Six quantum particles joined as a network of 8 bonds: bounds from springs

Six distinguishable particles of mass 1 move in the three-dimensional continuum at zero total momentum. They are bonded along 12, 15, 23, 24, 25, 34, 45, 56, and H = Σpᵢ²/2mᵢ + Σ_bonds v(r), with ħ = 1. Bound the ground-state energy E for v = −1/r and v = r^(3/2).

Bounds are rounded outwards (lower ones down, upper ones up), and the constants in their formulas in the safe direction. Percentages come from the printed numbers.

If the kinetic energy is at least Σap², with each p conjugate to its bond, then E is at least the sum of the lowest levels e(a) of ap² + v. The naive split divides each particle's 1/2m equally among its bonds. Any springs kr²/2 on the bonds give a split that wastes nothing: if their ground state has ⟨r²⟩ = (3/2)D on a bond, then a = kD²/2 and p = Σₗ⟨rₗ·r⟩pₗ/⟨r²⟩ (optimized Hall–Post). In the tables D, a and e are rounded down in turn, and sums count each bond of a row. For k = 1 the normal modes' z = ω² solve (z² − 7z + 9)(z³ − 9z² + 23z − 14) = 0, and are 0.885, 1.70, 3.25, 4.86, 5.30, so Σω = ΣD ≈ 8.55.
bonds | naive a | D | a
12 | 1/4 + 1/8 = 3/8 | 1.077026 | 0.579992
15 | 1/4 + 1/8 = 3/8 | 1.075945 | 0.578828
23 | 1/8 + 1/4 = 3/8 | 1.075945 | 0.578828
24 | 1/8 + 1/6 = 7/24 | 0.964627 | 0.465252
25 | 1/8 + 1/8 = 1/4 | 0.938469 | 0.440362
34 | 1/4 + 1/6 = 5/12 | 1.098859 | 0.603745
45 | 1/6 + 1/8 = 7/24 | 1.018494 | 0.518665
56 | 1/8 + 1/2 = 5/8 | 1.305612 | 0.852311

For v = −1/r, scaling gives e(a) = −0.25/a. The best springs obey k ∝ 1/D^(3/2), solved by iteration (0.06 s) and rounded.
bond | naive e | e at k = 1 | tuned k | D | a | e
12 | −0.6667 | −0.4311 | 0.74 | 1.2289 | 0.5587 | −0.4475
15 | −0.6667 | −0.4320 | 0.72 | 1.2477 | 0.5604 | −0.4462
23 | −0.6667 | −0.4320 | 0.73 | 1.2377 | 0.5591 | −0.4472
24 | −0.8572 | −0.5374 | 0.97 | 1.0258 | 0.5103 | −0.4900
25 | −1.0000 | −0.5678 | 1 | 1.0051 | 0.5051 | −0.4950
34 | −0.6000 | −0.4141 | 0.7 | 1.2738 | 0.5678 | −0.4403
45 | −0.8572 | −0.4821 | 0.87 | 1.1035 | 0.5297 | −0.4720
56 | −0.4000 | −0.2934 | 0.27 | 2.4050 | 0.7808 | −0.3202
Summing over bonds gives E ≥ −5.7145 (naive), −3.5899 (k = 1) and −3.5584 (tuned k). Parabolas α + 0.0854 kr²/2 that touch v lie above it, so envelope theory gives Σα + (3/2)Σω ≤ −4.7427 + 10.8190 × √0.0854, and E ≤ −1.5810. A Gaussian with variances sD has ⟨H⟩ ≤ 2.7048/s − 5.7158/√s, so E ≤ −3.0196 at s = 0.896. Write it as exp(−ρ²/4s). Any function of this hyperradius ρ sees at most −0.72128∇² − 21.008/ρ in 15 dimensions, the operator that reproduces those terms, so E ≤ −3.1218. A sum of 50 Gaussians reaches −3.3265 (11 s).
Thus −3.5584 ≤ E ≤ −3.3265. Relative to the best upper bound, the three splits fall short by 72%, 7.9% and 7.0%, and the envelope misses by 52%. Tuning the springs closes 12% of the gap left at k = 1.

For v = r^(3/2), scaling gives e(a) ≥ 2.70809 a^(3/7). The best springs obey k ∝ 1/D^(1/4), solved by iteration (0.06 s) and rounded.
bond | naive e | e at k = 1 | tuned k | D | a | e
12 | 1.778 | 2.144235 | 0.96 | 1.096128 | 0.576718 | 2.139039
15 | 1.778 | 2.142390 | 0.96 | 1.095967 | 0.576548 | 2.138769
23 | 1.778 | 2.142390 | 0.96 | 1.095329 | 0.575877 | 2.137702
24 | 1.597 | 1.950939 | 0.99 | 0.974089 | 0.469680 | 1.958875
25 | 1.494 | 1.905505 | 1 | 0.947075 | 0.448475 | 1.920472
34 | 1.860 | 2.181439 | 0.96 | 1.118759 | 0.600778 | 2.176838
45 | 1.597 | 2.043957 | 0.98 | 1.029583 | 0.519420 | 2.045231
56 | 2.214 | 2.528828 | 0.91 | 1.365000 | 0.847767 | 2.523041
Summing over bonds gives E ≥ 14.096 (naive), 17.039683 (k = 1) and 17.039967 (tuned k). Parabolas α + 1.44 kr²/2 that touch v lie above it, so envelope theory gives Σα + (3/2)Σω ≤ 2.527 + 12.589 × √1.44, and E ≤ 17.634. A Gaussian with variances sD has ⟨H⟩ ≤ 3.14719/s + 18.3326 s^(3/4), so E ≤ 17.0539 at s = 0.431. Functions of its hyperradius see at most −0.839251∇² + 2.43513 ρ^(3/2) in 15 dimensions, so E ≤ 17.0501. A sum of 50 Gaussians reaches 17.0446 (16 s).
Thus 17.039967 ≤ E ≤ 17.0446. Relative to the best upper bound, the three splits fall short by 17%, 0.029% and 0.027%, and the envelope misses by 3.5%. Tuning the springs closes 6% of the gap left at k = 1.